Two bosons and an impurity in a one-dimensional trap

Two identical bosons A of mass 4 and an atom B of mass 3 move on a continuous line, each in a harmonic trap with ħ = ω = 1. Pairs repel by gδ(x − x′), with g(AA) = 2 and g(AB) = 1. E is the lowest level of odd parity of the internal motion, without the centre of mass's ½.

Bounds are rounded outwards (lower ones down, upper ones up). Gaps come from the printed numbers.

In mass-scaled coordinates this is a plane oscillator, where a pair of reduced mass μ makes a δ line of strength γ = g√μ: 2√2 = 2.8284 for AA and 1√(12/7) = 1.3093 for AB. Each ordering fills a wedge of angle φ, with cos²φ = 2 × (12/7)/4² = 3/14 (62.425°) for AAB and cos²φ = (12/7) × (12/7)/3² = 16/49 (55.150°) for ABA. Free levels are 2, 4, 4, 6, 6, 6, 8, 8, …, and hard cores on all three pairs give 1 + 180°/62.425° in AAB, so 2 ≤ E ≤ 3.884.

In the free state with (1, 0) quanta along and across AA, √π V = 2.8284 + 2 × 1.3093 × 3/14 ≈ 3.390, so first order estimates 2 + 3.390/√π = 3.913, beyond even the hard-core value.

Weinstein weakens each line by letting it act on only n Hermite modes. With G their free resolvent, each negative eigenvalue of 1/γ + G(ε) is a level lifted above ε. Take ε = 2.98 and the mode x exp(−x²/2), which leaves 1.48 for the motion across. On one line G = Γ(−0.49)/2Γ(0.01) = −0.01784. Between lines whose directions differ by θ, √π G = Σⱼ C(2j, j) 4⁻ʲ cos²ʲ⁻¹θ (cos²θ − 2j sin²θ)/(2j + 2 − ε):
AA and AB, θ = 62.425°: √(3/14) × [−1/0.98 − (19/28)/1.02 − (369/1568)/3.02 − (405/6272)/5.02 − 0.0163/7.02 + …], so the whole series gives G = −0.46471
AB and the other AB, θ = 180° − 55.150°: −√(16/49) × [−1/0.98 − (25/49)/1.02 − (696/2401)/3.02 − (2080/16807)/5.02 − 0.0482/7.02 + …], so G = 0.53225.
On AA and the normalized sum of the AB modes (whose coupling to AA gains √2), 1/γ + G = [[0.35355 − 0.01784, −0.65720], [−0.65720, 0.76376 − 0.01784 + 0.53225]], with eigenvalues −0.0017 and 1.62. Of one free level under 2.98, none can stay, so E ≥ 2.98. At 3.03, [[0.380, −0.652], [−0.652, 1.315]] lifts zero of one, too few.

Rayleigh–Ritz with polynomials in each wedge's polar coordinates gives upper bounds. Gaps are relative to the shift from 2, about 1.01.
n | trial functions | lower | upper | gap | time
1 | 4 | 2.98 | 3.26 | 28% | 70 ms
2 | 12 | 3.0061 | 3.0112 | 0.50% | 70 ms
4 | 40 | 3.00815 | 3.00845 | 0.030% | 80 ms
8 | 84 | 3.008396 | 3.008437 | 0.0041% | 0.12 s
16 | 180 | 3.0084300 | 3.0084363 | 0.00062% | 0.20 s
32 | 288 | 3.0084352 | 3.0084363 | 0.00011% | 0.50 s
So 3.0084352 ≤ E ≤ 3.0084363. Eight modes give 2.187 without AA (whose trial ⟨V⟩ is 0.322) and 2.674 without AB (whose trial ⟨V⟩ is 0.185).

The same methods enclose the other low levels of this symmetry.
level | free | bounds (lower at n = 8) | all cores hard
second | 4 | [4.91721, 4.91736] | 3 + 180°/62.425° ≈ 5.883 in AAB
third | 4 | [5.249979, 5.249981] | 1 + 360°/62.425° ≈ 6.767 in AAB
fourth | 6 | [6.693426, 6.693437] | 1 + 360°/55.150° ≈ 7.528 in ABA
fifth | 6 | [6.85504, 6.85536] | 5 + 180°/62.425° ≈ 7.883 in AAB
sixth | 6 | [7.180721, 7.180729] | 3 + 360°/62.425° ≈ 8.767 in AAB

Scaling all couplings:
g(AA), g(AB) | lower at n = 16 | upper
0.2, 0.1 | 2.1765998 | 2.1765999
1, 0.5 | 2.6669762 | 2.6669784
4, 2 | 3.337437 | 3.337449
20, 10 | 3.754533 | 3.754547